Rabi model with a Stark term: third level of a sector

A doublet (σz = ±1, σ₊ = σ₋† = |↑⟩⟨↓|) couples to an untruncated oscillator a. In units of a's quantum,
H = a†a + σz − 0.25σz a†a + 0.8(a + a†)(σ₊ + σ₋).
Enclose the third-lowest eigenvalue E among the states that H connects to |0,↓⟩ (no quanta).

Bounds are rounded outwards (lower ones down, upper ones up). Gaps come from the printed numbers.

aσ₊ annihilates |0,↓⟩, and a†σ₊ and a†σ₋ alternately generate |0,↓⟩, |1,↑⟩, |2,↓⟩, |3,↑⟩, |4,↓⟩, …. In this chain d(n) = ⟨n|H|n⟩ and β(n) = ⟨n−1|H|n⟩², counting sites from 0.
|2j,↓⟩: d(2j) = 2j − 1 + 0.25(2j) = 2.5j − 1, β(2j) = 0.64(2j).
|2j+1,↑⟩: d(2j+1) = (2j+1) + 1 − 0.25(2j+1) = 1.5j + 1.75, β(2j+1) = 0.64(2j+1).
Thus d = −1, 1.75, 1.5, 3.25, 4, 4.75, 6.5, 6.25, … and β = 0, 0.64, 1.28, 1.92, 2.56, 3.2, 3.84, 4.48, ….

For any weight q > 0, a link can lower the energy by at most qψ(n)² + (β/q)ψ(n−1)², by a completed square. So H ≥ diag R, with R(n) = d(n) − q(n) − β(n+1)/q(n+1) and q(0) = 0. For the tail, q(2j) = 0.4(2j) and q(2j+1) = 0.32(2j+1) give
R(2j) = 2.5j − 1 − 0.4(2j) − 2 = 1.7j − 3,
R(2j+1) = 1.5j + 1.75 − 0.32(2j+1) − 1.6 = 0.86j − 0.17.
Beyond site 10, R(n) ≥ R(11) = 4.13 ≥ x = 1.519, so there the pivots of H − x, eliminated inwards by p(n) = d(n) − x − β(n+1)/p(n+1), are at least q(n). From q(11) = 3.52, rounding down:
p(10): 9.981 − 7.04/3.52 → 7.981
p(9): 6.231 − 6.4/7.981 → 5.429
p(8): 7.481 − 5.76/5.429 → 6.42
p(7): 4.731 − 5.12/6.42 → 3.933
p(6): 4.981 − 4.48/3.933 → 3.841
p(5): 3.231 − 3.84/3.841 → 2.231
p(4): 2.481 − 3.2/2.231 → 1.046
p(3): 1.731 − 2.56/1.046 → −0.717
p(2): −0.019 + 1.92/0.717 → 2.658
p(1): 0.231 − 1.28/2.658 → −0.251
p(0): −2.519 + 0.64/0.251 → 0.03
With two negative pivots, Sylvester's law of inertia allows at most two levels below x, so E ≥ 1.519.

Cutting the chain after site 10 can only raise each level (Ritz). At x = 1.521, rounding up:
p(10): 9.979 → 9.979
p(9): 6.229 − 6.4/9.979 → 5.588
p(8): 7.479 − 5.76/5.588 → 6.449
p(7): 4.729 − 5.12/6.449 → 3.936
p(6): 4.979 − 4.48/3.936 → 3.841
p(5): 3.229 − 3.84/3.841 → 2.23
p(4): 2.479 − 3.2/2.23 → 1.045
p(3): 1.729 − 2.56/1.045 → −0.72
p(2): −0.021 + 1.92/0.72 → 2.646
p(1): 0.229 − 1.28/2.646 → −0.254
p(0): −2.521 + 0.64/0.254 → −0.001
Three are negative, so E < 1.521.

Likewise, with more digits and enough sites to converge, for levels 1 to 4:
level | uncoupled | lower | upper
1 | −1 | −1.2614 | −1.2613
2 | 1.5 | 0.0998 | 0.0999
3 | 1.75 | 1.5201 | 1.5202
4 | 3.25 | 2.4952 | 2.4953
Levels 3 and 4 stay at least 0.975 apart.

Levels 2 to 4 have the mean spacing D ≈ 1.20. Each row is a separate certificate, whose pivots keep more digits than the worked ones.
last site kept | lower (pivots) | upper (chain cut there) | gap/D | time
2 | 0.40 (tail) | 2.86 | 2.1 | 3 ms
3 | 0.40 (tail) | 2.37 | 1.6 | 2 ms
5 | 1.35 | 1.69 | 0.28 | 3 ms
8 | 1.5179 | 1.5219 | 0.0033 | 3 ms
10 | 1.520148 | 1.520208 | 5.0e-5 | 3 ms
13 | 1.520182255 | 1.520182301 | 3.8e-8 | 4 ms
(tail): set by the least R further out.

The uncertified eigenvector's largest weights are 32% on |4,↓⟩, 21% on |5,↑⟩ and 20% on |1,↑⟩, with ⟨a†a⟩ ≈ 3.47 and ⟨σz⟩ ≈ 0.128.